At which order in the interaction does each density-matrix bound fail? H₂NSi⁻, (8e, 7o)

The model geometry is planar C2v, with these bond lengths in Å: Si–N 1.77; each N–H 1.02. Angle: H1–N–H2 109°. H is the Coulomb Hamiltonian of 8 electrons in the 7 active orbitals of a ¹A₁ CASSCF/def2-SVP solution, with 8 inner orbitals (5 a₁, 2 b₁, 1 b₂) kept full. The orbitals listed are the canonical Hartree–Fock orbitals of this H. This finite model is defined by its integrals in double precision, and its lower bounds say nothing about the continuum.

Orbitals (C2v labels; main atomic weights):
1 (a₁): σ(N–H); N 2p 40%, H 1s 37%
2 (b₂): σ(N–H); N 2p 58%, H 1s 40%
3 (a₁): on Si; Si 3s 75%, Si 3p 19%
4 (b₂): Si 3p
5 (b₁): Si 3pπ
6 (a₁): σ*(N–H); H 1s 55%, N 2p 19%
7 (b₂): σ*(N–H); H 1s 55%, N 2p 39%

The determinant Φ with occupations |2222000⟩ lies at −344.3055 hartree. E is H's lowest singlet eigenvalue, in millihartree (mEh) from there, and −E will be called the correlation energy. Now let F be Φ's Fock operator and H(λ) = F + λ(H − F), with integrals again in double precision. E(λ) is its lowest singlet eigenvalue minus ⟨Φ|H(λ)|Φ⟩. How do the lower bounds on E(λ)/λ² depend on λ?

Energy bounds are rounded outwards (lower ones down, upper ones up). The gaps and percentages that follow come from the printed numbers, and are rounded up where marked ≤.

⟨H⟩ is linear in the one- and two-electron density matrices (the moments), so its minimum under conditions that every state obeys is a lower bound, here certified in interval arithmetic. The minimizing moments are called the optimum. With annihilators a, occupations n = a†a and their total N, ⟨B†B⟩ ≥ 0 for any linear combination B of monomials aa (D), a†a† (Q) or a†a (G). For aaa (T1) or a†aa (T2), the three-electron terms cancel in ⟨B†B + BB†⟩ ≥ 0. The moments are spin-invariant, and obey the sum rules ⟨X(N − 8)⟩ = ⟨XS_z⟩ = 0 for X = 1 or a†a.

The orbital energies are −627, −424, −163, 47, 396, 910, 950 mEh. As λ → 0, E/λ² tends to the MP2 energy. In it, moving electrons i,j → a,b gives −c(x² + y² − xy)/Δ, with the repulsion integrals x = (i,a|j,b) and y = (i,b|j,a), the rise Δ in orbital energies, and c = 1, 2 or 4 orderings of the indices. The largest terms are:
1,2 → 6,7: (1,6|2,7) = 113 and (1,7|2,6) = 51, so −4×(113² + 51² − 113×51)/2911 = −13.2
2,2 → 7,7: (2,7|2,7) = 140, so −140²/2748 = −7.1
3,3 → 5,5: (3,5|3,5) = 88, so −88²/1118 = −6.9
1,1 → 6,6: (1,6|1,6) = 145, so −145²/3074 = −6.8
2,2 → 6,6: (2,6|2,6) = 62, so −62²/2668 = −1.4
1,1 → 7,7: (1,7|1,7) = 47, so −47²/3154 = −0.7
4,4 → 5,5: (4,5|4,5) = 18, so −18²/698 = −0.5
From unrounded integrals, all terms add up to −38.52 (uncertified).

Bounds on E/λ², from above by the numerically exact full-CI state Ψ, with each gap as a share of that correlation energy. Pauli caps each spin orbital at one electron, and – was not solved. At λ = 2, the lowest state is no longer one that resembles Φ.
λ | weight of Φ | upper | D+Pauli | DQ | DG | DQG | DQG+T1 | DQG+T1+T2
1/32 | 0.99998 | −38.8965 | −95285 (244871%) | −130.0 (234%) | −40.469 (4.0%) | −39.499 (1.5%) | −38.9658 (0.18%) | –
1/16 | 0.99993 | −39.2768 | −47736 (121437%) | −129.1 (229%) | −40.884 (4.1%) | −39.889 (1.6%) | −39.3432 (0.17%) | –
1/8 | 0.9997 | −40.0623 | −23958 (59702%) | −127.5 (218%) | −41.751 (4.2%) | −40.700 (1.6%) | −40.1241 (0.15%) | −40.0624 (≤ 0.00025%)
1/4 | 0.9987 | −41.7417 | −12068 (28811%) | −124.4 (198%) | −43.638 (4.5%) | −42.439 (1.7%) | −41.8000 (0.14%) | −41.7421 (0.00096%)
1/2 | 0.9934 | −45.6189 | −6126 (13329%) | −119.0 (161%) | −48.20 (5.7%) | −46.481 (1.9%) | −45.6967 (0.17%) | −45.6213 (0.0053%)
1 | 0.957 | −56.5004 | −3175 (5519%) | −132.6 (135%) | −64.17 (14%) | −57.936 (2.5%) | −56.751 (0.44%) | −56.5283 (0.049%)
2 | 0.009 | −157.577 | −1866 (1084%) | −656 (316%) | −177.8 (13%) | −163.29 (3.6%) | −159.475 (1.2%) | −158.214 (0.40%)
−1/2 | 0.9968 | −33.4629 | −8795 (26183%) | −153.3 (358%) | −34.785 (4.0%) | −34.014 (1.6%) | −33.6296 (0.50%) | −33.4635 (0.0018%)
−1 | 0.990 | −29.6365 | −4804 (16110%) | −216.5 (631%) | −30.994 (4.6%) | −30.271 (2.1%) | −29.967 (1.1%) | −29.6397 (0.011%)
seconds at λ = 1 | – | – | 0.07 | 0.09 | 0.1 | 0.2 | 0.3 | 1.4

If a gap in E goes as λᵖ, then doubling λ multiplies the gap in E/λ² by 2ᵖ⁻².
conditions | λ | p
D+Pauli | 1/32 to 1/16 | 2 + log₂(47696.7232/95246.1035) = 1.0
DQ | 1/32 to 1/16 | 2 + log₂(89.8232/91.1035) = 2.0
DG | 1/32 to 1/16 | 2 + log₂(1.6072/1.5725) = 2.0
DQG | 1/32 to 1/16 | 2 + log₂(0.6122/0.6025) = 2.0
DQG+T1 | 1/32 to 1/16 | 2 + log₂(0.0664/0.0693) = 1.9
DQG+T1+T2 | 1/2 to 1 | 2 + log₂(0.0279/0.0024) = 5.5
To judge by these couplings: D+Pauli fails already at first order; DQ, DG, DQG and DQG+T1 get the second-order (MP2) term wrong; DQG+T1+T2 has an error that falls much faster than λ².

An eigenvalue is the least value of a condition's mean square over B with coefficients of norm 1. These are uncertified, like the moments below (– if above −10⁻⁵).
λ | 1/8 | 1/4 | 1/2 | 1 | 2 | −1/2 | −1
G at the DQ optimum | −0.0037 | −0.014 | −0.049 | −0.20 | −2.0 | −0.075 | −0.45
T1 at the DQG optimum | −0.00002 | −0.00009 | −0.00039 | −0.0026 | −0.058 | −0.00029 | −0.00073
T2 at the DQG optimum | −0.00003 | −0.00014 | −0.00082 | −0.0074 | −0.096 | −0.00070 | −0.0022

At λ = 1/4, the DQ optimum violates G, for example on orbitals 3 [on Si] and 5 [Si 3pπ]. Take B₁ = a†₅↑a₃↓ and B₂ = a†₃↑a₅↓.
rounded mean of | Ψ | DQ
B₁†B₁ = n₃↓(1−n₅↑) = n₃↓ − n₃↓n₅↑ | 0.9994 | 0.9980
B₂†B₂ = (1−n₃↑)n₅↓ = n₅↓ − n₃↑n₅↓ | 0.0005 | 0.0000
B₁†B₂ = a†₃↓a₅↑a†₃↑a₅↓ = −a†₃↑a†₃↓a₅↓a₅↑ | 0.0224 | 0.0434
For B = B₁ − 15B₂, the last column gives ⟨B†B⟩ = 0.9980 + 225×0.0000 − 30×0.0434 = −0.3040, against 0.4399 in Ψ.

At λ = 1/4, the DQG optimum violates T1, for example on orbitals 2 [σ(N–H)] and 6, 7 [σ*(N–H)]. Take B₁ = a₆↓a₆↑a₂↑ and B₂ = a₇↓a₇↑a₂↑ (braces are anticommutators).
rounded mean of | Ψ | DQG
{B₁†, B₁} = n₂↑n₆↑n₆↓ + (1−n₂↑)(1−n₆↑)(1−n₆↓) = 1 − n₂↑ − n₆↑ − n₆↓ + n₂↑n₆↑ + n₂↑n₆↓ + n₆↑n₆↓ | 0.00036 | 0.00038
{B₂†, B₂} = n₂↑n₇↑n₇↓ + (1−n₂↑)(1−n₇↑)(1−n₇↓) | 0.00007 | 0.00000
{B₁†, B₂} = [n₂↑ + (1−n₂↑)]a†₆↑a†₆↓a₇↓a₇↑ = a†₆↑a†₆↓a₇↓a₇↑ | 0.00015 | 0.00015
In the last column B₂ has a mean square of about zero, which by Cauchy–Schwarz leaves no room for such a cross term. For B = B₁ − 2B₂, ⟨B†B + BB†⟩ = 0.00038 + 4×0.00000 − 4×0.00015 = −0.00022, against 0.00004 in Ψ.

At λ = 1/4, the DQG optimum violates T2, for example on orbitals 1, 2 [σ(N–H)] and 6, 7 [σ*(N–H)]. Take B₁ = a†₆↓a₆↑a₂↑ and B₂ = a†₇↓a₆↑a₁↑.
rounded mean of | Ψ | DQG
{B₁†, B₁} = n₂↑n₆↑(1−n₆↓) + (1−n₂↑)(1−n₆↑)n₆↓ = n₆↓ + n₂↑n₆↑ − n₂↑n₆↓ − n₆↑n₆↓ | 0.00023 | 0.00016
{B₂†, B₂} = n₁↑n₆↑(1−n₇↓) + (1−n₁↑)(1−n₆↑)n₇↓ | 0.00007 | 0.00001
{B₁†, B₂} = −[n₆↑ + (1−n₆↑)]a†₂↑a†₇↓a₆↓a₁↑ = −a†₂↑a†₇↓a₆↓a₁↑ | 0.00011 | 0.00011
In the last column the cross term's size exceeds the Cauchy–Schwarz limit √(0.00016×0.00001) = 0.00004. For B = B₁ − 2B₂, ⟨B†B + BB†⟩ = 0.00016 + 4×0.00001 − 4×0.00011 = −0.00024, against 0.00007 in Ψ.

At λ = 2, the DQ optimum violates G, for example on orbitals 2 [σ(N–H)], 3 [on Si], 4 [Si 3p] and 6 [σ*(N–H)]. Take B₁ = a†₂↑a₃↑ and B₂ = a†₆↓a₄↓.
rounded mean of | Ψ | DQ
B₁†B₁ = (1−n₂↑)n₃↑ = n₃↑ − n₂↑n₃↑ | 0.106 | −0.017
B₂†B₂ = n₄↓(1−n₆↓) = n₄↓ − n₄↓n₆↓ | 0.152 | −0.125
B₁†B₂ = a†₃↑a₂↑a†₆↓a₄↓ = a†₃↑a†₆↓a₄↓a₂↑ | 0.010 | 0.543
The last column's −0.125 for B₂ is already impossible, and the cross term makes it worse. For B = B₁ − B₂, ⟨B†B⟩ = −0.017 − 0.125 − 2×0.543 = −1.228, against 0.238 in Ψ.

At λ = −1, the DG optimum violates Q, for example on orbitals 1 [σ(N–H)], 3 [on Si] and 6 [σ*(N–H)]. Take B₁ = a†₆↑a†₆↓, B₂ = a†₃↑a†₃↓ and B₃ = a†₁↑a†₁↓.
rounded mean of | Ψ | DG
B₁†B₁ = (1−n₆↑)(1−n₆↓) = 1 − n₆↑ − n₆↓ + n₆↑n₆↓ | 0.9951 | 0.9959
B₂†B₂ = (1−n₃↑)(1−n₃↓) = 1 − n₃↑ − n₃↓ + n₃↑n₃↓ | 0.0028 | 0.0026
B₃†B₃ = (1−n₁↑)(1−n₁↓) = 1 − n₁↑ − n₁↓ + n₁↑n₁↓ | 0.0015 | 0.0018
B₁†B₂ = a₆↓a₆↑a†₃↑a†₃↓ = a†₃↑a†₃↓a₆↓a₆↑ | 0.0019 | −0.0099
B₁†B₃ = a₆↓a₆↑a†₁↑a†₁↓ = a†₁↑a†₁↓a₆↓a₆↑ | 0.0374 | 0.0457
B₂†B₃ = a₃↓a₃↑a†₁↑a†₁↓ = a†₁↑a†₁↓a₃↓a₃↑ | 0.0003 | 0.0013
For B = B₁ + 7B₂ − 14B₃, the last column gives ⟨B†B⟩ = 0.9959 + 49×0.0026 + 196×0.0018 − 14×0.0099 − 28×0.0457 − 196×0.0013 = −0.1969, against 0.3469 in Ψ.

The DQ gap is 9.9 times the DG gap with repulsion (λ = 1), and 138 times it with attraction (λ = −1).